A two-dimensional donor in a lens-shaped cavity

Hard parabolas keep an electron to r + z < 2 and r − z < 12, with H = −½∇² − 1/r, in effective atomic units. Enclose E, the lowest level that is odd in y, in the continuum (y, z) plane.

Bounds are rounded outwards (lower ones down, upper ones up), as are the least and greatest ratios before they are added. Gaps come from the printed numbers.

The cavity runs from z = −6 to 1, so the free atom gives E ≥ −2/9. The disc of radius 1 about the nucleus fits inside, so a local-energy bound in it gives E ≤ 5.243. The disc of radius 7 contains the cavity, so a local-energy bound in it gives E ≥ −0.2148.

With ξ = r + z, η = r − z and ψ = y f(ξ)g(η), r(H − ε)ψ/ψ = α(ξ) + β(η) − 1, where
  αf = −ξf″ − 1.5f′ − ½εξf,
  βg = −ηg″ − 1.5g′ − ½εηg.
For positive f and g that vanish at the wall, min α + min β ≥ 1 proves E ≥ ε, and max α + max β ≤ 1 proves E ≤ ε, since (H − ε)ψ/ψ then has one sign (Barta). Put ξ = 2t in f and η = 12t in g, with derivatives in t from now on. When a quotient's numerator and denominator are expanded in t^j(1 − t)^(n − j), it is a weighted mean of the ratios of their coefficients.

At ε = 0.17:
  αf = −½t f″ − 0.75f′ − 0.17t f, and a finite α needs f″(1) = −(3/2)f′(1),
  f = (1 − t)(23 − 13t + 2t²) = 23 − 36t + 15t² − 2t³,
  α = (27 − 14.41t + 2.21t² − 0.34t³)/(23 − 13t + 2t²),
  with ratios 27/23 ≈ 1.1739, 66.59/56 ≈ 1.1891, 54.39/45 ≈ 1.2087, 14.46/12 ≈ 1.2050.
  6βg = −0.5t g″ − 0.75g′ − 6.12t g, and a finite β needs g″(1) = −(3/2)g′(1),
  g = (1 − t)(7 + 14t + t² − 15t³ + 5t⁴) = 7 + 7t − 13t² − 16t³ + 20t⁴ − 5t⁵,
  β = (−5.25 − 15.59t + 25.57t² − 74.87t³ + 91.8t⁴ − 30.6t⁵)/[6(7 + 14t + t² − 15t³ + 5t⁴)],
  with ratios −5.25/42 ≈ −0.1250, −41.84/294 ≈ −0.1423, −89.29/762 ≈ −0.1172, −144.2/852 ≈ −0.1692, −69.84/414 ≈ −0.1687, −8.94/72 ≈ −0.1242.
Since 1.173 − 0.170 > 1, E ≥ 0.17.

At ε = 0.2:
  αf = −½t f″ − 0.75f′ − 0.2t f,
  f = (1 − t)(23 − 13t + 2t²) = 23 − 36t + 15t² − 2t³,
  α = (27 − 15.1t + 2.6t² − 0.4t³)/(23 − 13t + 2t²),
  with ratios 27/23 ≈ 1.1739, 65.9/56 ≈ 1.1768, 53.4/45 ≈ 1.1867, 14.1/12 ≈ 1.1750.
  12βg = −t g″ − 1.5g′ − 14.4t g,
  g = (1 − t)(5 + 15t + 5t² − 15t³ − t⁴ + 3t⁵) = 5 + 10t − 10t² − 20t³ + 14t⁴ + 4t⁵ − 3t⁶,
  β = (−15 − 37t + 29t² − 79t³ + 99t⁴ + 14.4t⁵ − 43.2t⁶)/[12(5 + 15t + 5t² − 15t³ − t⁴ + 3t⁵)],
  with ratios −15/60 ≈ −0.2500, −127/540 ≈ −0.2352, −381/1860 ≈ −0.2048, −633/3060 ≈ −0.2069, −559/2508 ≈ −0.2229, −183.6/972 ≈ −0.1889, −31.8/144 ≈ −0.2208.
Since 1.187 − 0.188 < 1, E ≤ 0.2.

Polynomials fitted to flatten α and β do better, and are checked exactly. Numerical solutions guide the fits and each ε. The ranges are taken at ε ≈ E, and gaps are relative to the rise 0.408 above the free level. Degree 2 gave no enclosure.
degree | range of α | range of β | lower | upper | relative gap | seconds
3 | 0.0091 | 0.12 | 0.155 | 0.215 | 0.15 | 0.2
4 | 0.0014 | 0.10 | 0.166 | 0.216 | 0.12 | 0.1
6 | 4.7e-7 | 0.0030 | 0.1854 | 0.1866 | 0.0029 | 0.09
8 | 5.1e-11 | 4.4e-5 | 0.185950 | 0.185968 | 4.4e-5 | 0.1
11 | 4.0e-15 | 3.6e-8 | 0.185959036 | 0.185959050 | 3.4e-8 | 0.1
α and β approach the separation constants 1.181 and −0.181 (uncertified).

Varying the limit on r + z:
limit on r + z | lower | upper
1.4 | 0.36949 | 0.36950
1.8 | 0.23662 | 0.23663
2 | 0.18595 | 0.18596
2.8 | 0.03998 | 0.03999